Handy–Bessis bounds for the well exp(2x) + exp(−3x)

A particle on the whole line has H = p² + V, with V = exp(2x) + exp(−3x) and ħ = 2m = 1. Bound the lowest level, E₀.

Bounds are rounded outwards (lower ones down, upper ones up). Widths and widening factors come from the printed numbers.

In z = eˣ the potential is z² + z⁻³, and a prime is d/dx = z d/dz. The lowest state has no node, so μₜ = ∫zᵗψ dx are the moments of a positive measure. For a test function h, (H − E)h = R with
  R = −h″ + (z² + z⁻³ − E)h.
At E = E₀, ∫Rψ dx = 0. Taking h = zᵗ for any integer t gives
  μₜ₊₂ − [t² + E]μₜ + μₜ₋₃ = 0
With μ₀ = 1, in terms of E, μ₁, μ₋₁, μ₂ and μ₋₂,
  μ₋₃ = E − μ₂
  μ₋₄ = −μ₁ + μ₋₁ + Eμ₋₁
  μ₃ = μ₁ + Eμ₁ − μ₋₂
  μ₋₅ = −1 + 4μ₋₂ + Eμ₋₂

Their Hankel matrix must be positive, also when weighted by z. Where that fails, some h has R > 0, which the integral above forbids at E₀. At E = 3,
  h = z³ + 100z² − 800z + 2200 − 1100z⁻¹ + 200z⁻²
  h″ = 9z³ + 400z² − 800z − 1100z⁻¹ + 800z⁻²
  R = z⁵ + 100z⁴ − 812z³ + 1500z² + 2100z − 6399 + 4500z⁻¹ − 2200z⁻² + 2200z⁻³ − 1100z⁻⁴ + 200z⁻⁵
R is positive for z > 0, with minimum 85 at z ≈ 1.04. As h > 0 too, the local energy E + R/h exceeds E, and E₀ > 3 (Barta).
At E = 6.5,
  h = z⁴ + 3000z³ − 40000z² + 200000z − 397000 + 260000z⁻¹ − 70000z⁻² + 7000z⁻³
  h″ = 16z⁴ + 27000z³ − 160000z² + 200000z + 260000z⁻¹ − 280000z⁻² + 63000z⁻³
  R = z⁶ + 3000z⁵ − 40022.5z⁴ + 153500z³ + 23000z² − 1239999z + 2513500 − 1983000z⁻¹ + 935000z⁻² − 505500z⁻³ + 260000z⁻⁴ − 70000z⁻⁵ + 7000z⁻⁶
R is positive for z > 0, with minimum 1600 at z ≈ 2.10. Here h changes sign at z ≈ 0.385 and 2.82. Kept only where h < 0, so that hR < 0, the test function is a trial state of energy below E, so E₀ < 6.5.
The table has the best bounds found as more moments are used, each with an exactly checked h. Diagonalization guides the search for E. The interval's width is relative to the first excitation energy, E₁ − E₀ ≈ 5.99.

moments | matrix size | E₀ | width | seconds
z⁻³ to z³ | 4 | ≥ 1.9 | — | 0.02
z⁻⁴ to z⁴ | 5 | ≥ 2.3 | — | 0.03
z⁻⁵ to z⁵ | 6 | ≥ 3.6 | — | 0.02
z⁻⁶ to z⁶ | 7 | [4.0, 6.0] | 0.33 | 0.03
z⁻⁷ to z⁷ | 8 | [4.41, 5.15] | 0.12 | 0.04
z⁻⁸ to z⁸ | 9 | [4.61, 4.90] | 0.048 | 0.04
z⁻¹⁰ to z¹⁰ | 11 | [4.692, 4.745] | 0.0088 | 0.06
z⁻¹² to z¹² | 13 | [4.7057, 4.714] | 0.0014 | 0.1
z⁻¹⁴ to z¹⁴ | 15 | [4.70743, 4.7084] | 1.6×10⁻⁴ | 0.2
z⁻¹⁶ to z¹⁶ | 17 | [4.707639, 4.70779] | 2.5×10⁻⁵ | 0.2

With moments from z⁻⁸ to z⁸: leaving out the matrix weighted by z widens the interval to [4.24, 17.9], by a factor of 47.